The two lowest ¹S levels of Li⁺, with all forces screened at κ = 0.3

Two electrons move in continuous space around a fixed nucleus of charge 3. In atomic units,
H = p₁²/2 + p₂²/2 − 3exp(−0.3r₁)/r₁ − 3exp(−0.3r₂)/r₂ + exp(−0.3r₁₂)/r₁₂.
The ¹S sector has L = 0, even parity and symmetry in the positions of 1 and 2. Its continuum starts at E∞, the screened 1s energy of Li²⁺. Enclose its lowest levels E₁ ≤ E₂, relative to the binding energies Bₖ = E∞ − Eₖ, taking the bound on E₃ from a homotopy.

Bounds and the final ranges are rounded outwards (lower ends down, upper ends up), but Ritz values along the path to the nearest. Gaps, shortfalls and margins come from the printed numbers, unless stated otherwise.

The start. Dropping exp(−0.3r₁₂)/r₁₂ leaves H(0), two electrons in −3exp(−0.3r)/r. Counting nodes in interval arithmetic gives −3.66352228 ≤ E∞ ≤ −3.66352227. Every other orbital lies above −0.45, and twice that exceeds E∞, so below E∞ one electron stays in 1s. Screening raises a level by between 0 and 0.9:
orbital | Coulomb | screened ≥ | Coulomb + 0.9
1s | −4.5000 | −3.6636 | −3.6000
2s | −1.1250 | −0.4494 | −0.2250
3s | −0.5000 | −0.0289 | 0.4000
There is no 4s level below −0.005.
Adding E∞, the lowest ¹S levels of H(0) are at least −7.3272 (1s²), −4.1130 (1s2s), −3.6925 (1s3s) and −3.6686 (all the rest).

The homotopy. H(t) = H(0) + t exp(−0.3r₁₂)/r₁₂ increases with t, so a lower bound on a level holds for all later t. Each step picks a t at which level j is still under the known bound ρ on level j + 1, and bounds level j by Temple's inequality, Eⱼ ≥ ⟨H⟩ − σ²/(ρ − ⟨H⟩), for a function of 81 terms with variance σ². It starts from H(0)'s level 4, and rounds each bound down:
t | known | ⟨H(t)⟩ | σ² | new
0.405 | E₄ ≥ −3.6686 | −3.67232 | 1.28e-5 | E₃ ≥ −3.6758
So the index falls from 4 to 3.

The lowest Ritz values along the path, in the homotopy's space of 81 terms, with – for those above E∞:
t | E₁ | E₂ | E₃
0 | −7.3270 | −4.1129 | −3.6924
0.25 | −6.9391 | −4.0152 | −3.6785
0.5 | −6.5703 | −3.9309 | −3.6694
0.75 | −6.2203 | −3.8594 | −3.6646
1 | −5.8888 | −3.8001 | –

Temple and Lehmann. Take the bound on E₃ as ρ = −3.6758. No level lies between E₂ and ρ, so (H − E₂)(H + 3.6758) ≥ 0. Any ψ with ⟨H⟩ < −3.6758 and variance σ² then gives E₂ ≥ ⟨H⟩ − σ²/(−3.6758 − ⟨H⟩). Temple's bound uses the second Rayleigh–Ritz function, and Lehmann's the function that maximizes the right-hand side, among
ψ = P(Ω) exp(−3r₁ − 1.3r₂) + P(Ω − 2) exp(−4.5r₁ − 4.5r₂) + (1 ↔ 2),
where each P(n) is any polynomial of degree n in r₁, r₂, r₁₂ (absent for n < 0). The table gives the Ritz upper bound, that function's variance, the two lower bounds, and the gap from Lehmann to Ritz.
Ω | terms | Ritz | σ² | Temple | Lehmann | gap/B₂ | seconds
1 | 4 | −3.716 | 0.424 | −15 | −6.3 | 19 | 0.04
2 | 11 | −3.789 | 0.0721 | −4.43 | −4.05 | 1.9 | 0.1
3 | 23 | −3.798 | 0.0244 | −4.00 | −3.836 | 0.28 | 0.2
4 | 42 | −3.7999 | 0.00257 | −3.821 | −3.8041 | 0.031 | 0.5
5 | 69 | −3.80010 | 6.14e-4 | −3.8051 | −3.80069 | 0.0043 | 1
6 | 106 | −3.800132 | 7.26e-5 | −3.80072 | −3.800224 | 6.7e-4 | 3
7 | 154 | −3.800135 | 1.48e-5 | −3.80026 | −3.800162 | 2.0e-4 | 5
Interval arithmetic certifies −3.800162 ≤ E₂ ≤ −3.800135, and the upper bound gives the scale B₂ ≈ 0.1366.

A certificate of 9 terms:
ψ = (r₂ − 1.6r₂² + 0.43r₂³ − 0.049r₁²r₁₂ − 0.096r₂⁴) exp(−3r₁ − 1.3r₂) + (1.1 + 2.4r₂ + 4.2r₂r₁₂ − 0.55r₁₂²) exp(−4.5r₁ − 4.5r₂) + (1 ↔ 2)
has ⟨H⟩ ≈ −3.7949 and σ² ≈ 0.01096. Subtracting 0.01096/0.1191 gives E₂ ≥ −3.887, which is 0.64 B₂ short of the upper bound. Refitting without each term in turn, with unrounded coefficients, multiplies the shortfall by 5.1, 4.0, 1.7, 1.4, 2.0, 7.3, 3.0, 3.2, 1.3.

Where the slack in E₂ is. By quadrature, each range of the larger distance holds these shares of the Ritz function's probability and variance:
max(r₁, r₂) | probability at Ω = 6 | σ² at Ω = 2 | σ² at Ω = 6
below 0.2 | 0.1% | 31.9% | 55.8%
0.2 to 0.7 | 3.0% | 39.6% | 20.7%
0.7 to 3 | 44.6% | 21.1% | 11.7%
3 to 8 | 51.7% | 7.4% | 9.4%
above 8 | 0.6% | < 0.1% | 2.4%

Level 1. The lower bound on E₂, rounded down, now serves as ρ = −3.81, with
ψ = P(Ω) exp(−3r₁ − 3r₂) + P(Ω − 2) exp(−6.6r₁ − 6.6r₂) + (1 ↔ 2).
Ω | terms | Ritz | σ² | Temple | Lehmann | gap/B₁ | seconds
0 | 1 | −5.7 | 2.53 | −7.1 | −7.1 | 0.63 | 0.03
1 | 3 | −5.873 | 0.423 | −6.08 | −5.964 | 0.041 | 0.03
2 | 8 | −5.8884 | 0.0403 | −5.908 | −5.8974 | 0.0040 | 0.08
3 | 16 | −5.8887 | 0.00756 | −5.8924 | −5.8909 | 9.9e-4 | 0.2
5 | 47 | −5.888845 | 2.37e-4 | −5.88896 | −5.888912 | 3.0e-5 | 0.5
7 | 104 | −5.8888462 | 8.33e-6 | −5.8888503 | −5.8888485 | 1.0e-6 | 3
So −5.8888485 ≤ E₁ ≤ −5.8888462, and the upper bound gives the scale B₁ ≈ 2.225.

A certificate of 8 terms:
ψ = (1 + 0.87r₂² − 0.47r₁r₂ + 1.1r₂r₁₂ − 0.14r₁₂² − 0.42r₂²r₁₂) exp(−3r₁ − 3r₂) + (4.3r₂r₁₂ + 2.8r₁r₂r₁₂) exp(−6.6r₁ − 6.6r₂) + (1 ↔ 2)
has ⟨H⟩ ≈ −5.8865 and σ² ≈ 0.0487. Subtracting 0.0487/2.0765 gives E₁ ≥ −5.910, which is 0.0095 B₁ short of the upper bound. Refitted without each term in turn, the shortfall grows by factors of 78, 5.2, 4.3, 5.8, 1.8, 1.5, 4.8, 1.3.

Uncertified moments of three trial functions for E₁, where a cusp is the mean logarithmic slope of ψ at contact:
function | Ritz, Ω = 2 | Lehmann, Ω = 2 | Ritz, Ω = 7
⟨r₁⟩ = ⟨r₂⟩ | 0.5780 | 0.5755 | 0.5787
⟨r₁₂⟩ | 0.8699 | 0.8634 | 0.8714
⟨1/r₁₂⟩ | 1.555 | 1.562 | 1.554
cusp in r₁ (Kato's value: −3) | −3.007 | −3.007 | −3.000
cusp in r₁₂ (Kato's value: 0.5) | 0.398 | 0.458 | 0.499

What the starting level buys:
start at t = 0 | steps in t | E₃ ≥ | margin over E₂'s upper bound, in B₂
E₃ ≥ −3.6925 | none | −3.6925 | 0.79
E₄ ≥ −3.6686 | 0.405 | −3.6758 | 0.91

What follows. One unit of energy is about 27.211 eV, and the approximate values come from the lower ends. The last 2 columns show how far each lower bound falls short of the best upper one, divided by that level's scale.
k | Bₖ | ≈ Bₖ in eV | H(0) | Lehmann
1 | 2.2253239 to 2.2253263 | 60.6 | 0.65 | 1.0e-6
2 | 0.136612 to 0.136640 | 3.72 | 2.3 | 2.0e-4
Any third ¹S level is bound by at most 0.013.